Error bounds on the dipole moment μ_z of ScF₂

ScF₂ lies in the yz plane, with z pointing from Sc along the bisector of its two equal bonds. It has Sc–F = 1.81 Å and ∠FScF = 118°. Ĥ is the Coulomb Hamiltonian of 17 electrons (22 more are frozen) in 11 orbitals: 7a₁² 4b₂² 8a₁² 5b₂² 1a₂² 9a₁² 3b₁² 6b₂² 10a₁¹ of Hartree–Fock (ROHF) in def2-TZVP, and the lowest 2 of the 5 virtual combinations closest to the MINAO space. Its rounded integrals define a finite-basis problem, not the continuum one. Energies are in mEh, with totals counted from E(ROHF) = −958.881 Eh. The spin-averaged Fock levels are 7a₁ −1500 (82% on F), 4b₂ −1471 (77% on F), 8a₁ −644 (92% on F), 5b₂ −633 (91% on F), 1a₂ −617, 9a₁ −617, 3b₁ −611 (97% on F), 6b₂ −603 (99% on F), 10a₁ −112 (98% on Sc), 4b₁ 112 (98% on Sc) and 11a₁ 118 (97% on Sc). Percentages are uncertified weights of orbitals on sets of like atoms and, below, of vectors in excitations i → a of the ROHF determinant (only the largest are listed).

ψ is the lowest of 1391 ²A₁ states (in C₂v), and A is the dipole moment μ_z, Σqz over all charges q, about the centre of nuclear charge (in D). Operators are projected on these states. Enclose ⟨A⟩ in ψ from the means E, a and standard deviations σ, Δ of Ĥ, A in trial states φ: configuration interaction truncated by excitation rank. A sharp floor under the second level may be used. Bounds are rounded outwards. Widths are taken from the printed bounds; other table entries, intermediate steps and diagnostics use unrounded values.

As an exception, ratios quoted in the text come from the printed numbers. Bounds on sin θ are rounded up, and the worst-case cos θ down.

The one-electron matrix of A has the rounded eigenvalues −3.56, −3.51, −2.32, −2.31, −2.2, −2.06, −0.62, −0.22, 1.95, 2.09, 6.38, and the frozen electrons add 24.83. Filling the unrounded ones from either end with 9 up spins and 8 down spins gives A₋ = −6.8 ≤ A ≤ A₊ = 28.6. Shell by shell, ROHF gives 24.835 (frozen electrons) − 2×1.806 (7a₁) − 2×1.432 (4b₂) − 2×2.235 (8a₁) − 2×2.078 (5b₂) − 2×2.200 (1a₂) − 2×2.298 (9a₁) − 2×2.295 (3b₁) − 2×2.323 (6b₂) + 6.101 (10a₁) ≈ −2.40. The determinant's Δ² = 1.02² (10a₁ → 11a₁) + 2×0.531² (7a₁ → 11a₁) + 2×0.309² (9a₁ → 11a₁) + 2×0.265² (3b₁ → 4b₁) + 0.292² (7a₁ → 10a₁) + 0.217² (8a₁ → 10a₁) + … ≈ 1.45², and its σ² = 40.3² is 22% 9a₁ 3b₁ → 4b₁ 11a₁, 12% 7a₁² → 11a₁² and 9.7% 7a₁² → 4b₁². The second ²A₁ level (99.7% 10a₁ → 11a₁), rounded down, is β = 63. A verified Cholesky factorization of Ĥ − β plus a rank-one term proves that only ψ lies below it (this step needs the whole matrix, and is not timed below).

Write ψ = φ cos θ + χ sin θ, with χ ⊥ φ. Any admixture of levels above β adds to the spread of φ's energy, so (Temple, Eckart) tan θ ≤ σ/(β − E), which for CIS is 40.26/(63 + 0.01): at worst, sin θ = 0.5385 and cos θ = 0.8426. If B ⪰ 0 has mean b in φ, Cauchy–Schwarz gives ⟨B⟩ ≥ ⟨ψ|B|φ⟩²/b ≥ (b cos θ − Δ sin θ)²/b for a positive bracket (Weinhold). Here a = −2.40 and Δ = 1.450. For B = A + 6.8 the bracket is 4.40×0.8426 − 1.450×0.5385 = 2.93, so ⟨A⟩ ≥ −6.8 + 2.93²/4.40 ≈ −4.9. For B = 28.6 − A the bracket is 31.00×0.8426 − 1.450×0.5385 = 25.34, so ⟨A⟩ ≤ 28.6 − 25.34²/31.00 ≈ 7.9.

The same steps for each trial state, with the milliseconds taken to find it, give:
φ | dimension | ms | E | σ | a | Δ | sin θ ≤ | lower | upper
ROHF | 1 | <0.1 | 0.0 | 40.3 | −2.40 | 1.45 | 0.540 | −4.9 | 8.0
CIS | 13 | 0.7 | −0.01 | 40.3 | −2.40 | 1.45 | 0.539 | −4.9 | 7.9
CISD | 123 | 1 | −0.9 | 7.38 | −2.39 | 1.48 | 0.115 | −2.8 | −1.6
CISDT | 534 | 35 | −0.9 | 0.564 | −2.390 | 1.48 | 0.00884 | −2.417 | −2.361
CISDTQ | 1133 | 270 | −0.9 | 0.0125 | −2.3898 | 1.48 | 0.000197 | −2.3904 | −2.3891

The ROHF value, −2.39982, is first excluded by CISDTQ, and that proves that correlation in this space raises ⟨A⟩ by 0.0094 to 0.0108 D. ⟨A⟩ is negative, as CISD is the first to prove. The width at CISDTQ is 13% of 0.0100, the distance from ROHF's −2.3998 to the uncertified true −2.3898.

Diagonalization (uncertified) gives E₀ = −0.91 and ⟨A⟩ = −2.38977, and locates the slack. For some of the trial states, the table compares the bound on sin θ that an exact E₀ would allow with the true value, and then shows what the error χ is made of and how much it changes ⟨A⟩:
φ | E − E₀ | Eckart's √((E − E₀)/(β − E₀)) | true sin θ | χ | cosine of χ and (A − a)φ | linear term, sin 2θ ⟨χ, Aφ⟩ | ⟨A⟩ − a
CIS | 0.89 | 0.12 | 0.025 | 88% doubles | 0.089 | 0.0064 | 0.011
CISD | 0.016 | 0.016 | 0.0023 | 95% triples | 0.031 | 0.00020 | 0.00027
CISDT | 6.1×10⁻⁵ | 0.00099 | 0.00011 | 99% quadruples | 0.0054 | 1.8×10⁻⁶ | 2.0×10⁻⁶

At CISD, the bound on sin θ is 50 times the truth: it allows for an error only 63.9 above E₀, while the root-mean-square excitation is 3260. For CISD, (A − a)φ is 98% singles and χ mainly triples, and taking the two as parallel overstates the linear term 32-fold.

With CISDTQ's sin θ ≤ 0.000197, other observables are bounded too:
observable | range | ROHF | a | Δ | lower | upper
occupation of 4b₁, the number of electrons in that orbital | [0, 2] | 0 | 0.000556 | 0.0279 | 0.000545 | 0.000568
number of promoted electrons, the total occupation of the orbitals that ROHF leaves empty | [0, 4] | 0 | 0.001185 | 0.0476 | 0.001166 | 0.001204

Varying Sc–F, with new orbitals, CISDTQ gives:
Sc–F | β − E | σ | sin θ ≤ | range | a | Δ | lower | upper
1.81 Å | 64 | 0.0125 | 0.000197 | [−6.8, 28.6] | −2.3898 | 1.48 | −2.3904 | −2.3891
2.00 Å | 33 | 0.00535 | 0.000160 | [−7.9, 29.3] | −4.18632 | 1.20 | −4.18671 | −4.18593
2.20 Å | 18 | 0.00539 | 0.000295 | [−8.9, 30] | −5.7162 | 0.995 | −5.7168 | −5.7156

So ⟨A⟩ falls at each step from 1.81 Å to 2.20 Å.